A lower bound worked in full for oxirene (C₂H₂O) with C1–H1 at 2.2 Å, (4e, 4o)

The model geometry is planar C2v, with these bond lengths in Å: C1–C2 1.27; each C–O 1.48; C1–H1, C2–H2 1.08. Angle: H1–C1–C2 162°. From there C1–H1 is set to 2.2 Å, the pieces moving rigidly. H is the Coulomb Hamiltonian of 4 electrons in the 4 natural orbitals of a ¹A′ CASSCF/def2-SVP solution, with 9 inner orbitals (8 a′, 1 a″) kept full.

Orbitals (Cs labels; main atomic weights):
1 (a″): π(C1–C2); C2 2p 49%, C1 2p 48%
2 (a′): σ(C1–H1); H1 1s 46%, C1 2p 33%
3 (a′): σ*(C1–H1); H1 1s 54%, C1 2p 24%
4 (a″): π*(C1–C2); C1 2p 50%, C2 2p 50%

With E_pq = Σ_σ a†_pσ a_qσ, and leaving out the constant energy of the nuclei and inner orbitals, H = Σ h_pq E_pq + ½ Σ (pq|rs)(E_pq E_rs − δ_qr E_ps). The integrals below, rounded to whole millihartrees (mEh), define this finite model, whose lower bounds say nothing about the continuum. Those not related to them by permutation symmetry are zero.
h₁₁ = −1462, h₂₂ = −1496, h₃₃ = −1337, h₄₄ = −1226, h₁₄ = −155, h₂₃ = −244
(11|11) = 475, (22|22) = 458, (33|33) = 486, (44|44) = 504, (11|22) = 301, (11|33) = 301, (11|44) = 478, (22|33) = 463, (22|44) = 324, (33|44) = 325
(12|12) = 13, (13|13) = 13, (14|14) = 142, (23|23) = 184, (24|24) = 23, (34|34) = 23
(11|14) = 3, (11|23) = 113, (12|13) = 13, (12|24) = 16, (12|34) = 16, (13|24) = 16, (13|34) = 16, (14|22) = 86, (14|23) = 45, (14|33) = 87, (14|44) = 10, (22|23) = 15, (23|33) = −7, (23|44) = 128, (24|34) = 23

Enclose its lowest singlet energy E by a trial state and a certificate short enough to check.

Energy bounds are rounded outwards (lower ones down, upper ones up), and floors on eigenvalues and the certificate's constant are rounded down. Gaps come from the printed energies.

The determinant Φ with occupations |2200⟩ has E₀ = 2h₁₁ + 2h₂₂ + (11|11) + (22|22) + 4(11|22) − 2(12|12) = −3805. These orthogonal functions have its spin:
E₃₂²Φ/2, with coupling to Φ (23|23) = 184, lies −2h₂₂ + 2h₃₃ − (22|22) + (33|33) − 4(11|22) + 4(11|33) + 2(12|12) − 2(13|13) = 346 above it
E₄₁²Φ/2, with coupling to Φ (14|14) = 142, lies −2h₁₁ + 2h₄₄ − (11|11) + (44|44) − 4(11|22) + 4(22|44) + 2(12|12) − 2(24|24) = 573 above it
E₃₁²E₄₂²Φ/4, with coupling to Φ 0
On Φ and these, H − E₀ has the lower triangle [0; 184, 346; 142, 0, 573; 0, 142, 184, 923]. The coefficients 1, −0.43, −0.23, 0.1 give E ≤ −3805 − 140.7189/1.2478 ≤ −3917.77. Full CI, which is numerically exact, gives E ≤ −3925.175, so the correlation energy E₀ − E is 120.175 mEh.

On 4 electrons, H is a sum over pairs of K = (h + h′)/3 + v, where h and h′ act on the pair's two electrons and v is their repulsion. A singlet has on average 3 singlet and 3 triplet pairs. Each costs at least K's lowest eigenvalue for its spin (the D condition). The normalized pair 11 has 2×(−1462)/3 + 475 = −499.7, and 12 has (−1462 − 1496)/3 + 301 ± 13. Here are K's blocks, as rounded lower triangles, each with a floor on its eigenvalues that was proved by exact elimination.
Singlet 11, 14, 22, 23, 33, 44: [−499.7; −68.8, −276.0; 13.0, 22.6, −539.3; 18.4, 32.0, −93.8, −297.3; 13.0, 22.6, 184.0, −124.9, −405.3; 142.0, −58.9, 23.0, 32.5, 23.0, −313.3] ≥ −668.6
Singlet 12, 13, 24, 34: [−672.0; 44.7, −619.0; 50.3, 61.0, −560.3; 61.0, 51.3, 69.7, −506.3] ≥ −703.9
Triplet 12, 13, 24, 34: [−698.0; 18.7, −645.0; −18.3, −29.0, −606.3; −29.0, −19.3, 23.7, −552.3] ≥ −707.9
Triplet 14: −560.0
Triplet 23: at least −665.4
So E ≥ −3×703.9 − 3×707.9 = −4235.4, a gap of 258% of the correlation energy.

Holes give the Q condition. The full shell has the Fock elements F₁₁ = −1462 + 475 + 2×301 − 13 + 2×301 − 13 + 2×478 − 142 = 1005, F₂₂ = −1496 + 458 + 2×301 − 13 + 2×463 − 184 + 2×324 − 23 = 918, F₃₃ = −1337 + 486 + 2×301 − 13 + 2×463 − 184 + 2×325 − 23 = 1107, F₄₄ = −1226 + 504 + 2×478 − 142 + 2×324 − 23 + 2×325 − 23 = 1344, F₁₄ = 172 and F₂₃ = 210, and the energy tr(h + F) = −1147. Its 4 holes have −F for h and the same repulsion, and form 3 singlet and 3 triplet pairs.
Singlet 11, 14, 22, 23, 33, 44: [−195.0; −76.8, −163.0; 13.0, 22.6, −154.0; 18.4, 32.0, −77.8, −28.0; 13.0, 22.6, 184.0, −108.9, −252.0; 142.0, −66.9, 23.0, 32.5, 23.0, −392.0] ≥ −472.5
Singlet 12, 13, 24, 34: [−327.0; 56.0, −390.0; 44.7, 61.0, −407.0; 61.0, 45.7, 81.0, −469.0] ≥ −528.4
Triplet 12, 13, 24, 34: [−353.0; 30.0, −416.0; −12.7, −29.0, −453.0; −29.0, −13.7, 35.0, −515.0] ≥ −533.4
Triplet 14: −447.0
Triplet 23: −396.0
So E ≥ −1147 − 3×528.4 − 3×533.4 = −4332.4, a gap of 339%.

Subtracting squares first does better. Let γ_pq = ⟨E_pq⟩ and Γ_pq,rs = Σ_στ ⟨a†_pσ a†_qτ a_sτ a_rσ⟩ = Γ_qp,sr = Γ_rs,pq in a real state, so that ⟨H⟩ = Σ h_pq γ_pq + ½ Σ (pr|qs) Γ_pq,rs. ‖B‖² is ⟨B†B⟩ summed over any spin components, P†_pq = a†_p↑a†_q↓ + a†_q↑a†_p↓ (one term if p = q), and σ_pq = a†_p σ a_q with Pauli's matrices.
s₁ = ‖P†₂₂ + 0.43P†₃₃ + 0.24P†₁₁ + 0.1P†₄₄‖² = 1.2525 − 0.0576γ₁₁ − γ₂₂ − 0.1849γ₃₃ − 0.01γ₄₄ + 0.0288Γ₁₁,₁₁ + 0.5Γ₂₂,₂₂ + 0.09245Γ₃₃,₃₃ + 0.005Γ₄₄,₄₄ + 0.24Γ₁₁,₂₂ + 0.1032Γ₁₁,₃₃ + 0.024Γ₁₁,₄₄ + 0.43Γ₂₂,₃₃ + 0.1Γ₂₂,₄₄ + 0.043Γ₃₃,₄₄
s₂ = ‖P†₂₂ − 0.81P†₂₃ + 0.38P†₃₃‖² = 2.4566 − 1.6561γ₂₂ − 0.8005γ₃₃ + 2.2356γ₂₃ + 0.5Γ₂₂,₂₂ + 0.6561Γ₂₃,₂₃ + 0.6561Γ₂₃,₃₂ + 0.0722Γ₃₃,₃₃ − 1.62Γ₂₂,₂₃ + 0.38Γ₂₂,₃₃ − 0.6156Γ₂₃,₃₃
s₃ = ‖E₁₄ + 0.95E₂₃ + 0.51E₃₂ + 0.35E₄₁‖² = 0.1225γ₁₁ + 0.2601γ₂₂ + 0.9025γ₃₃ + γ₄₄ + 1.1225Γ₁₄,₄₁ + 1.1626Γ₂₃,₃₂ + 0.7Γ₁₁,₄₄ + 1.685Γ₁₂,₄₃ + 2.257Γ₁₃,₄₂ + 0.969Γ₂₂,₃₃
s₄ = ‖P†₁₁ − 0.49P†₁₄ + 0.23P†₄₄‖² = 1.5331 − 1.2401γ₁₁ − 0.293γ₄₄ + 1.2054γ₁₄ + 0.5Γ₁₁,₁₁ + 0.2401Γ₁₄,₁₄ + 0.2401Γ₁₄,₄₁ + 0.02645Γ₄₄,₄₄ − 0.98Γ₁₁,₁₄ + 0.23Γ₁₁,₄₄ − 0.2254Γ₁₄,₄₄
s₅ = ‖σ₂₂ − 0.31σ₁₄‖² = 3γ₂₂ + 0.2883γ₄₄ − 0.1922Γ₁₄,₁₄ − 0.0961Γ₁₄,₄₁ − 3Γ₂₂,₂₂ + 1.24Γ₁₂,₂₄ + 0.62Γ₁₂,₄₂
s₆ = ‖P†₁₁ − 0.26P†₂₂ + 0.23P†₄₄ − 0.02P†₃₃‖² = 1.1209 − γ₁₁ − 0.0676γ₂₂ − 0.0004γ₃₃ − 0.0529γ₄₄ + 0.5Γ₁₁,₁₁ + 0.0338Γ₂₂,₂₂ + 0.0002Γ₃₃,₃₃ + 0.02645Γ₄₄,₄₄ − 0.26Γ₁₁,₂₂ − 0.02Γ₁₁,₃₃ + 0.23Γ₁₁,₄₄ + 0.0052Γ₂₂,₃₃ − 0.0598Γ₂₂,₄₄ − 0.0046Γ₃₃,₄₄
s₇ = ‖E₁₃ + 0.84E₁₂ + 0.47E₄₃‖² = 0.7056γ₂₂ + 1.2209γ₃₃ + 1.68γ₂₃ + 0.7056Γ₁₂,₂₁ + Γ₁₃,₃₁ + 0.2209Γ₃₄,₄₃ + 1.68Γ₁₂,₃₁ + 0.7896Γ₁₃,₂₄ + 0.94Γ₁₃,₃₄
s₈ = ‖σ₃₃ + 0.9σ₄₄‖² = 3γ₃₃ + 2.43γ₄₄ − 3Γ₃₃,₃₃ − 1.8Γ₃₄,₃₄ − 3.6Γ₃₄,₄₃ − 2.43Γ₄₄,₄₄

In ⟨H⟩ − 108s₁ − 65.3s₂ − 34s₃ − 112.7s₄ − 12.5s₅ − 62s₆ − 10s₇ − 6.9s₈, these coefficients change:
constant: −1.2525×108 − 2.4566×65.3 − 1.5331×112.7 − 1.1209×62 ≥ −537.97
γ₁₁: −1462 + 0.0576×108 − 0.1225×34 + 1.2401×112.7 + 62 ≈ −1258.18
γ₂₂: −1496 + 108 + 1.6561×65.3 − 0.2601×34 − 3×12.5 + 0.0676×62 − 0.7056×10 ≈ −1329.06
γ₃₃: −1337 + 0.1849×108 + 0.8005×65.3 − 0.9025×34 + 0.0004×62 − 1.2209×10 − 3×6.9 ≈ −1328.33
γ₄₄: −1226 + 0.01×108 − 34 + 0.293×112.7 − 0.2883×12.5 + 0.0529×62 − 2.43×6.9 ≈ −1242.99
γ₁₄: −310 − 1.2054×112.7 ≈ −445.85
γ₂₃: −488 − 2.2356×65.3 − 1.68×10 ≈ −650.78
Γ₁₁,₁₁: 237.5 − 0.0288×108 − 0.5×112.7 − 0.5×62 ≈ 147.04
Γ₁₂,₂₁: 13 − 0.7056×10 ≈ 5.94
Γ₁₃,₃₁: 13 − 10 = 3
Γ₁₄,₁₄: 478 − 0.2401×112.7 + 0.1922×12.5 ≈ 453.34
Γ₁₄,₄₁: 142 − 1.1225×34 − 0.2401×112.7 + 0.0961×12.5 ≈ 77.98
Γ₂₂,₂₂: 229 − 0.5×108 − 0.5×65.3 + 3×12.5 − 0.0338×62 ≈ 177.75
Γ₂₃,₂₃: 463 − 0.6561×65.3 ≈ 420.16
Γ₂₃,₃₂: 184 − 0.6561×65.3 − 1.1626×34 ≈ 101.63
Γ₃₃,₃₃: 243 − 0.09245×108 − 0.0722×65.3 − 0.0002×62 + 3×6.9 ≈ 248.99
Γ₃₄,₃₄: 325 + 1.8×6.9 = 337.42
Γ₃₄,₄₃: 23 − 0.2209×10 + 3.6×6.9 ≈ 45.63
Γ₄₄,₄₄: 252 − 0.005×108 − 0.02645×112.7 − 0.02645×62 + 2.43×6.9 ≈ 263.61
Γ₁₁,₁₄: 6 + 0.98×112.7 ≈ 116.45
Γ₁₁,₂₂: 13 − 0.24×108 + 0.26×62 = 3.2
Γ₁₁,₃₃: 13 − 0.1032×108 + 0.02×62 ≈ 3.09
Γ₁₁,₄₄: 142 − 0.024×108 − 0.7×34 − 0.23×112.7 − 0.23×62 ≈ 75.43
Γ₁₂,₂₄: 32 − 1.24×12.5 = 16.5
Γ₁₂,₃₁: 26 − 1.68×10 = 9.2
Γ₁₂,₄₂: 172 − 0.62×12.5 = 164.25
Γ₁₂,₄₃: 90 − 1.685×34 = 32.71
Γ₁₃,₂₄: 32 − 0.7896×10 ≈ 24.1
Γ₁₃,₃₄: 32 − 0.94×10 = 22.6
Γ₁₃,₄₂: 90 − 2.257×34 ≈ 13.26
Γ₁₄,₄₄: 20 + 0.2254×112.7 ≈ 45.4
Γ₂₂,₂₃: 30 + 1.62×65.3 ≈ 135.79
Γ₂₂,₃₃: 184 − 0.43×108 − 0.38×65.3 − 0.969×34 − 0.0052×62 ≈ 79.48
Γ₂₂,₄₄: 23 − 0.1×108 + 0.0598×62 ≈ 15.91
Γ₂₃,₃₃: −14 + 0.6156×65.3 ≈ 26.2
Γ₃₃,₄₄: 23 − 0.043×108 + 0.0046×62 ≈ 18.64
Sharing each, unrounded, among its equal moments gives new integrals, and a new K.
Singlet 11, 14, 22, 23, 33, 44: [−544.71; −22.75, −302.40; 3.20, 22.63, −530.53; 18.38, 32.00, −57.38, −364.01; 3.09, 22.63, 79.48, −134.87, −387.57; 75.43, −72.98, 15.91, 32.53, 18.64, −301.45] ≥ −567.02
Singlet 12, 13, 24, 34: [−555.47; 9.14, −558.17; 16.07, 18.68, −510.35; 32.36, 23.99, 42.54, −474.05] ≥ −567.04
Triplet 12, 13, 24, 34: [−567.36; −0.06, −564.17; 0.43, 5.42, −556.35; −0.36, −1.39, −3.46, −565.32] ≥ −567.50
Triplet 14: at least −458.36
Triplet 23: at least −567.27
So E ≥ −537.97 − 3×567.04 − 3×567.50 = −3941.59, a gap of 14%, and with the short trial state −3941.59 ≤ E ≤ −3917.77.

What each square buys, with the weights optimized afresh each time:
square | E ≥ with those up to it | E ≥ with all but it
s₁ | −4145 | −3995.0
s₂ | −4098.1 | −4041.2
s₃ | −4076.5 | −4030.6
s₄ | −4024.9 | −4013.8
s₅ | −3999.8 | −3997.9
s₆ | −3956.5 | −3976.7
s₇ | −3948.9 | −3955.5
s₈ | −3940.7 | −3948.9

A semidefinite program over all squares of aa, a†a† and a†a (DQG) certifies −3929.77 (a gap of 3.8%, in 0.06 s). Adding T1 and T2′, the sums of two squares of cubic operators whose three-electron terms cancel, gives −3925.225 (a gap of 0.042%, in 0.2 s).